Thermal correlation of the spin-½ anisotropic XY ferromagnet in a field on the chain with second neighbours at T = 8

The infinite chain with second neighbours has a site at each integer. Sites that differ by 1 share a bond of type 1, and those that differ by 2 share a bond of type 2. Each site has Pauli matrices X, Y, Z, and H is the sum of −2 XᵢXⱼ − YᵢYⱼ over bonds of type 1, −XᵢXⱼ − (1/2) YᵢYⱼ over bonds of type 2 and −Zᵢ over sites. Bound ⟨X₁X₂⟩, where spin 1 is on the site at 0 and spin 2 is on the site at 1, in any equilibrium state at temperature T = 8 that has all of H's symmetries.

Bounds are rounded outwards (lower ones down, upper ones up), unless marked "about". Gaps come from the printed numbers.

In equilibrium no local operator a can lower the free energy, which gives the energy–entropy balance ⟨a†[H,a]⟩/T ≥ ⟨a†a⟩ ln(⟨a†a⟩/⟨aa†⟩). The right side is convex, and so at least its tangent (1 + t)⟨a†a⟩ − c⟨aa†⟩ whenever c ≥ eᵗ.

Let spins 3, 4, 5 and 6 be those at positions −1, 2, −2 and 3. Then [H, X₁] = 2iZ₁Y₂ + 2iZ₁Y₃ + iZ₁Y₄ + iZ₁Y₅ − 2iY₁ and [H, Z₁] = 4iY₁X₂ + 4iY₁X₃ − 2iX₁Y₂ − 2iX₁Y₃ + 2iY₁X₄ + 2iY₁X₅ − iX₁Y₄ − iX₁Y₅, and so on. Symmetry, with complex conjugation, reduces the averages needed below to m₁ = ⟨X₁X₂⟩, m₂ = ⟨Y₁Y₂⟩, m₃ = ⟨Z₁Z₂⟩, m₄ = ⟨Y₂Y₅⟩, m₅ = ⟨X₂X₅⟩, m₆ = ⟨Z₁⟩, m₇ = ⟨Y₂Y₃⟩, m₈ = ⟨X₂X₃⟩, m₉ = ⟨Z₁X₂X₃⟩, m₁₀ = ⟨Z₁X₂X₅⟩ and m₁₁ = ⟨X₁X₂Z₃⟩. Each inequality is scaled to whole numbers.

For a lower bound:
a = −iY₂ + X₁Z₂ + iY₁ − Z₁X₂ has ⟨a†a⟩ = 4 − 4m₁ − 4m₂ − 4m₃, ⟨aa†⟩ = 4 + 4m₁ − 4m₂ + 4m₃ and ⟨a†[H,a]⟩ = −16 + 24m₁ + 20m₂ + 16m₃ − 4m₄ − 8m₅, and with t = 0, c = 1 gives −4 + 22m₁ + 5m₂ + 20m₃ − m₄ − 2m₅ ≥ 0.
a = −iY₂ + X₁Z₂ − iY₁ has ⟨a†a⟩ = 3 − 2m₁ + 2m₂ + 2m₃, ⟨aa†⟩ = 3 + 2m₁ + 2m₂ − 2m₃ and ⟨a†[H,a]⟩ = −8 + 20m₁ − 4m₂ − 8m₃ − 4m₅ + 10m₆ + 4m₇ + 4m₈, and with t = 1/8, c = 17/15 gives −117 + 842m₁ − 58m₂ − 662m₃ − 60m₅ + 150m₆ + 60m₇ + 60m₈ ≥ 0.
a = X₂ − iY₂ + X₁Z₂ − iY₁ has ⟨a†a⟩ = 4 − 2m₁ + 2m₂ + 2m₃ + 2m₆, ⟨aa†⟩ = 4 + 2m₁ + 2m₂ − 2m₃ − 2m₆ and ⟨a†[H,a]⟩ = −4 + 20m₁ − 8m₃ − 4m₅ + 6m₇ + 4m₈ − 8m₉ − 4m₁₀ − 4m₁₁, and with t = 1/4, c = 9/7 gives −10 + 212m₁ + 2m₂ − 170m₃ − 14m₅ − 142m₆ + 21m₇ + 14m₈ − 28m₉ − 14m₁₀ − 14m₁₁ ≥ 0.
a = Z₂ − iX₁Y₂ − iY₁X₂ + Z₁ has ⟨a†a⟩ = 4 − 4m₁ + 4m₂ + 4m₃, ⟨aa†⟩ = 4 + 4m₁ − 4m₂ + 4m₃ and ⟨a†[H,a]⟩ = −8 + 16m₁ + 4m₂ − 8m₃ + 4m₄ − 8m₅ + 16m₆ + 16m₇, and with t = 1/2, c = 5/3 gives −2 + 88m₁ − 73m₂ − 2m₃ + 3m₄ − 6m₅ + 12m₆ + 12m₇ ≥ 0.
The positive operator (1 + X₂X₅)(1 − X₁X₅) gives 1 − m₁ + m₅ − m₈ ≥ 0.
Added with weights 134, 3, 4, 7, 236, these make −705 + 6702m₁ − 7m₂ − 113m₄ − 310m₅ − 34m₆ + 348m₇ − 112m₉ − 56m₁₀ − 56m₁₁ ≥ 0. As no m exceeds 1 in size, m₁ ≥ −331/6702, about −0.049.

For an upper bound:
a = Z₂ + iX₁Y₂ + iY₁X₂ + Z₁ has ⟨a†a⟩ = 4 + 4m₁ − 4m₂ + 4m₃, ⟨aa†⟩ = 4 − 4m₁ + 4m₂ + 4m₃ and ⟨a†[H,a]⟩ = 8 + 32m₁ − 4m₂ + 8m₃ − 4m₄ + 8m₅ + 16m₆ + 32m₈, and with t = 3/2, c = 9/2 gives 18 − 48m₁ + 55m₂ + 18m₃ − m₄ + 2m₅ + 4m₆ + 8m₈ ≥ 0.
a = −iY₂ − X₁Z₂ − iY₁ − Z₁X₂ has ⟨a†a⟩ = 4 + 4m₁ + 4m₂ − 4m₃, ⟨aa†⟩ = 4 − 4m₁ + 4m₂ + 4m₃ and ⟨a†[H,a]⟩ = 16 + 40m₁ + 28m₂ − 16m₃ + 4m₄ + 8m₅ + 16m₇ + 32m₈, and with t = 3/2, c = 9/2 gives 20 − 46m₁ + 23m₂ + 52m₃ + m₄ + 2m₅ + 4m₇ + 8m₈ ≥ 0.
a = Z₂ + iX₁Y₂ − iY₁X₂ − Z₁ has ⟨a†a⟩ = 4 + 4m₁ + 4m₂ − 4m₃, ⟨aa†⟩ = 4 − 4m₁ − 4m₂ − 4m₃ and ⟨a†[H,a]⟩ = 24 + 48m₁ + 36m₂ − 24m₃ + 4m₄ + 8m₅ + 16m₇ + 32m₈, and with t = 2, c = 15/2 gives 42 − 72m₁ − 75m₂ − 42m₃ + m₄ + 2m₅ + 4m₇ + 8m₈ ≥ 0.
Added with weights 6, 2, 5, these make 358 − 740m₁ + m₂ + 2m₃ + m₄ + 26m₅ + 24m₆ + 28m₇ + 104m₈ ≥ 0. As no m exceeds 1 in size, m₁ ≤ 136/185, about 0.735.

Imposing this for every a on k connected sites, at 12 equally spaced t up to ±1.1, with stationarity and positive density matrices on k + 1 sites, is a semidefinite program. Gaps are relative to a 14-site cluster's uncertified 0.30.
k | shapes of k sites | unknown averages | m₁ ≥ | m₁ ≤ | gap | time
1 | 1 | 7 | −0.531 | 1.000 | 510% | 0.2 s
2 | 2 | 30 | 0.084 | 0.562 | 159% | 0.3 s
3 | 3 | 166 | 0.198 | 0.446 | 83% | 6 s

At k = 3, the range is [−0.844, 0.967] without the balance inequalities, [0.196, 0.959] with only the negative t, [0.155, 0.447] with only the positive t, and [0.196, 0.482] with four t up to ±0.9. Leaving out stationarity gives [0.192, 0.449]. At other temperatures, with the t spaced to suit, it is [0.060, 0.073] at T = 32, [0.114, 0.170] at T = 16, [0.272, 0.869] at T = 4 and [0.310, 0.961] at T = 2.